A wire network of six cells at flux 1/2 per square

1 2 3 ·
4 4 3 3
4 4 3 3
5 5 3 6

Equal digits mark the unit squares of one cell, and thin wires follow the cells' outlines. With f = 1/2 flux quanta per square, bound the lowest eigenvalue λ of (−i d/ds − a)², where a is the vector potential along a wire and junctions are Kirchhoff. In a superconductor, λ sets the Little–Parks shift of Tc.

Bounds are rounded outwards (lower ones down, upper ones up). Percentages come from the printed bounds.

From the picture's lower left corner, the junctions are at A(1, 4), B(2, 4), C(0, 3), D(1, 3), E(2, 3), F(0, 1), G(2, 1), H(4, 1), I(2, 0), J(3, 0). A ring of length P whose flux is δ from an integer costs at least (2πδ/P)². Share out each wire's kinetic energy among rings:

cells enclosed | wires | P | flux | level | share | share×level ≥
1 | AC AD CD | 4 | 1/2 | π²/16 | 1/6 | 0.1028
2 | AB AD BE DE | 4 | 1/2 | π²/16 | 1/6 | 0.1028
6 | HJ HJ′ | 4 | 1/2 | π²/16 | 1/6 | 0.1028
1, 4 | AC AD CF DE EG FG | 10 | 5/2 | π²/100 | 1/6 | 0.0164
3, 6 | BE BH EG GI HJ IJ | 12 | 7/2 | π²/144 | 1/6 | 0.0114
1, 4, 5 | AC AD CF DE EG FI GI | 12 | 7/2 | π²/144 | 1/3 | 0.0228
3, 4, 6 | BE BH CD CF DE FG GI HJ IJ | 16 | 11/2 | π²/256 | 1/3 | 0.0128
3, 5, 6 | BE BH EG FG FI HJ IJ | 16 | 9/2 | π²/256 | 1/3 | 0.0128
2, 3, 4, 5 | AB AD BH CD CF FI HJ′ IJ | 16 | 13/2 | π²/256 | 1/6 | 0.0064

No wire's shares may exceed 1 in all, and each wire collects share×level from every ring through it. The phase θ is for later.

wire | cells beside it | ℓ | θ = 2πf∫x dy | share used | cost per probability
AB | 2 | 1 | 0 | 1/3 | 0.1028 + 0.0064 = 0.1092
AC | 1 | 2 | 0 | 2/3 | 0.1028 + 0.0164 + 0.0228 = 0.1420
AD | 1, 2 | 1 | −π | 1 | 0.1028 + 0.1028 + 0.0164 + 0.0228 + 0.0064 = 0.2512
BE | 2, 3 | 1 | −2π | 1 | 0.1028 + 0.0114 + 0.0128 + 0.0128 = 0.1398
BH | 3 | 5 | −11π | 1 | 0.0114 + 0.0128 + 0.0128 + 0.0064 = 0.0434
CD | 1, 4 | 1 | 0 | 2/3 | 0.1028 + 0.0128 + 0.0064 = 0.1220
CF | 4 | 2 | 0 | 1 | 0.0164 + 0.0228 + 0.0128 + 0.0064 = 0.0584
DE | 2, 4 | 1 | 0 | 1 | 0.1028 + 0.0164 + 0.0228 + 0.0128 = 0.1548
EG | 3, 4 | 2 | −4π | 1 | 0.0164 + 0.0114 + 0.0228 + 0.0128 = 0.0634
FG | 4, 5 | 2 | 0 | 5/6 | 0.0164 + 0.0128 + 0.0128 = 0.0420
FI | 5 | 3 | 0 | 5/6 | 0.0228 + 0.0128 + 0.0064 = 0.0420
GI | 3, 5 | 1 | −2π | 5/6 | 0.0114 + 0.0228 + 0.0128 = 0.0470
HJ | 6 | 2 | −4π | 1 | 0.1028 + 0.0114 + 0.0128 + 0.0128 = 0.1398
HJ′ | 3, 6 | 2 | −3π | 1/3 | 0.1028 + 0.0064 = 0.1092
IJ | 3 | 1 | 0 | 1 | 0.0114 + 0.0128 + 0.0128 + 0.0064 = 0.0434

The cheapest wire bounds the whole, so λ ≥ 0.0420, set by FG and FI. From above, London's trial state has constant modulus. If its phase winds (0, 1, 3, 2, 1, 0) times around the cells, its loop currents 2πj obey Kirchhoff's equations, with lengths as resistances and winding − flux as the source:

4j₁ − j₂ − j₄ = −1/2
−j₁ + 4j₂ − j₃ − j₄ = 1 − 1/2
−j₂ + 12j₃ − 2j₄ − j₅ − 2j₆ = 3 − 3
−j₁ − j₂ − 2j₃ + 8j₄ − 2j₅ = 2 − 2
−j₃ − 2j₄ + 6j₅ = 1 − 1
−2j₃ + 4j₆ = −1/2

Thus j ≈ (−0.10316, 0.09368, −0.01579, −0.00632, −0.00474, −0.13289), and Σj×(right side) ≈ 0.16487. Times 4π², over the total length 27, this gives λ ≤ 0.2411. The windings (0, 1, 3, 2, 1, 1) give the next-lowest value, 0.2565.

Solving on each wire gives an exact count. The levels below k² number Σ⌊kℓ/π⌋ plus the negative pivots of the Hermitian matrix with diagonal Σ cot kℓ and off-diagonals −Σexp(iθ)/sin kℓ.

Here every kℓ is below π, so only the pivots count.

k | pivots, A to J | count
0.3235 | 7.29, 4.56, 5.14, 6.23, 4.13, 2.67, 3.70, 2.25, 1.76, 0.0077 | 0
0.3236 | 7.29, 4.56, 5.14, 6.23, 4.13, 2.67, 3.70, 2.24, 1.76, −0.0018 | 1

The count gives 0.104652 ≤ λ ≤ 0.104717. The rings reach 40% of that upper bound, and London's exceeds it by 130%.

The three methods at this and other fields:

flux f | rings' bound, best shares | λ | London's bound | windings
1/12 | 0.0266 | 0.0542 to 0.0543 | 0.0672 | (0, 0, 1, 0, 0, 0)
1/6 | 0.0342 | 0.0642 to 0.0643 | 0.0705 | (0, 0, 1, 1, 0, 0)
1/4 | 0.0562 | 0.124 to 0.125 | 0.167 | (0, 0, 2, 1, 1, 0)
1/3 | 0.0263 | 0.138 to 0.139 | 0.244 | (0, 0, 2, 2, 1, 0)
5/12 | 0.0432 | 0.140 to 0.141 | 0.250 | (0, 0, 3, 2, 1, 0)
1/2 | 0.0430 | 0.104652 to 0.104717 | 0.242 | (0, 1, 3, 2, 1, 0)